8 particles with the Riesz repulsion 1/r⁶ in a periodic 3D cell

8 identical classical particles lie in a periodic cell of volume 8, which is a cube. They and their images interact by v(r) = 1/r⁶. Enclose e₀, the least value of the energy per particle e.

Bounds, including those on the frustration, are rounded outwards (lower ones down, upper ones up). Gaps come from the printed bounds.

The edges are 2, 2, 2, and the wave exp(2πik·x) with indices (n₁ n₂ n₃) has k² = q/4, where q = n₁² + n₂² + n₃². Take Ewald's split v = s + w with s = ∫ exp(−τr²) τ² dτ/Γ(3) over τ > π, and let a hat denote the Fourier transform. Then e = b + ½ Σ s(r) + ½ Σ m ŵ(k). The first sum is over a particle's partners and images, averaged over particles, and the second over k ≠ 0, with m = |Σ exp(2πik·x)|²/64. The constant is b = [ŵ(0) − w(0)]/2 = 2.5839. Both sums are nonnegative, so e₀ ≥ 2.58.

A Bravais lattice fits if its reciprocal basis has integer indices with determinant ±8. The best found are:
basis | q | first three r (partners) | ½ Σ s | ½ Σ m ŵ | e, at most
(0 2 0) (2 −1 0) (1 0 2) | 4, 5, 5 | 1 (2), 1.118 (4), 1.146 (4) | 0.869 | 0.321 | 3.774
(0 2 0) (2 0 0) (1 1 2) | 4, 4, 6 | 1 (2), 1.118 (8), 1.414 (4) | 0.916 | 0.342 | 3.842
(2 0 0) (1 0 2) (1 −2 0) | 4, 5, 5 | 1 (4), 1.225 (8), 1.414 (4) | 0.976 | 0.335 | 3.895
(0 2 0) (2 0 0) (1 0 2) | 4, 4, 5 | 1 (4), 1.118 (4), 1.414 (4) | 1.062 | 0.367 | 4.013
The best of 304 numerical descents is lower by 0.072. Its fractional coordinates are about (0 0 0), (0.25 0.25 0.5), (0.25 0.5 0), (0.25 0.75 0.5), (0.5 0 0), (0.75 0 0.5), (0.75 0.5 0.25), (0.75 0.5 0.75). A particle's nearest partners average 1.5 at 1.00, 6 at 1.12 and 6 at 1.22, and its verified energy gives e₀ ≤ 3.702.

Following Delsarte and Yudin, move a function g(x) = Σ g_k cos(2πk·x)/8 from the first sum to the second. Both stay nonnegative if g lies below s summed over images and g_k ≥ −ŵ(k), and the bound rises by [g₀ − g(0)]/2. Linear programs find g, and Taylor bounds on boxes prove the inequality. Gaps are relative to the 1.12 between b and the upper bound. Unused waves have g_k = 0, so their ½ Σ m ŵ is dropped, which is listed for the best trial on the same scale. The relaxed (dual) optimum can give an unused wave an impossible m ≤ −0.002, and the first with k² < 5.5 is named.
q up to | waves | lower bound | gap | dropped | violated | seconds
1 | 6 | 3.036 | 59% | 27% | m(1 1 0) = −0.17 | 0.2
2 | 18 | 3.256 | 40% | 27% | m(2 2 0) = −0.11 | 0.2
4 | 32 | 3.257 | 40% | 19% | m(2 2 0) = −0.11 | 0.1
9 | 122 | 3.641 | 5.4% | under 0.1% | m(3 1 0) = −0.088 | 0.3
14 | 250 | 3.674 | 2.5% | under 0.1% | – | 0.5
19 | 364 | 3.674 | 2.5% | under 0.1% | – | 0.2
So 3.674 ≤ e₀ ≤ 3.702.

Some waves of the best certificate, with m averaged over those related by symmetry (uncertified; 0 means zero within the solvers' tolerance):
indices | number | q | k | ŵ | ŵ + g_k | m, relaxed | m, trial
(1 0 0) | 6 | 1 | 0.500 | 2.67 | 3.52 | 0 | 0
(1 1 0) | 12 | 2 | 0.707 | 0.904 | 0.849 | 0 | 0
(1 1 1) | 8 | 3 | 0.866 | 0.332 | 0 | 0.036 | 0
(2 0 0) | 6 | 4 | 1.000 | 0.127 | 0 | 0.094 | 0.25
(2 1 0) | 24 | 5 | 1.118 | 0.0501 | 0 | 0.27 | 0.25
(2 1 1) | 24 | 6 | 1.225 | 0.0201 | 0 | 0.26 | 0.25
(2 2 0) | 12 | 8 | 1.414 | 0.00339 | 0 | 0.0070 | 0
(2 2 1) | 24 | 9 | 1.500 | 0.00141 | 0.0097 | 0 | 0
(3 0 0) | 6 | 9 | 1.500 | 0.00141 | 0.156 | 0 | 0
(2 2 2) | 8 | 12 | 1.732 | 0.000107 | 0.010 | 0 | 0.25
Over all waves, and from unrounded values, the trial's ½ Σ (ŵ + g_k) m is 37% of the gap, with 37% from (2 2 2), and its pairs' s − g is the rest.

The infinite fcc crystal has e = 3.6135. This cell provably frustrates it, by between 0.060 and 0.089 per particle.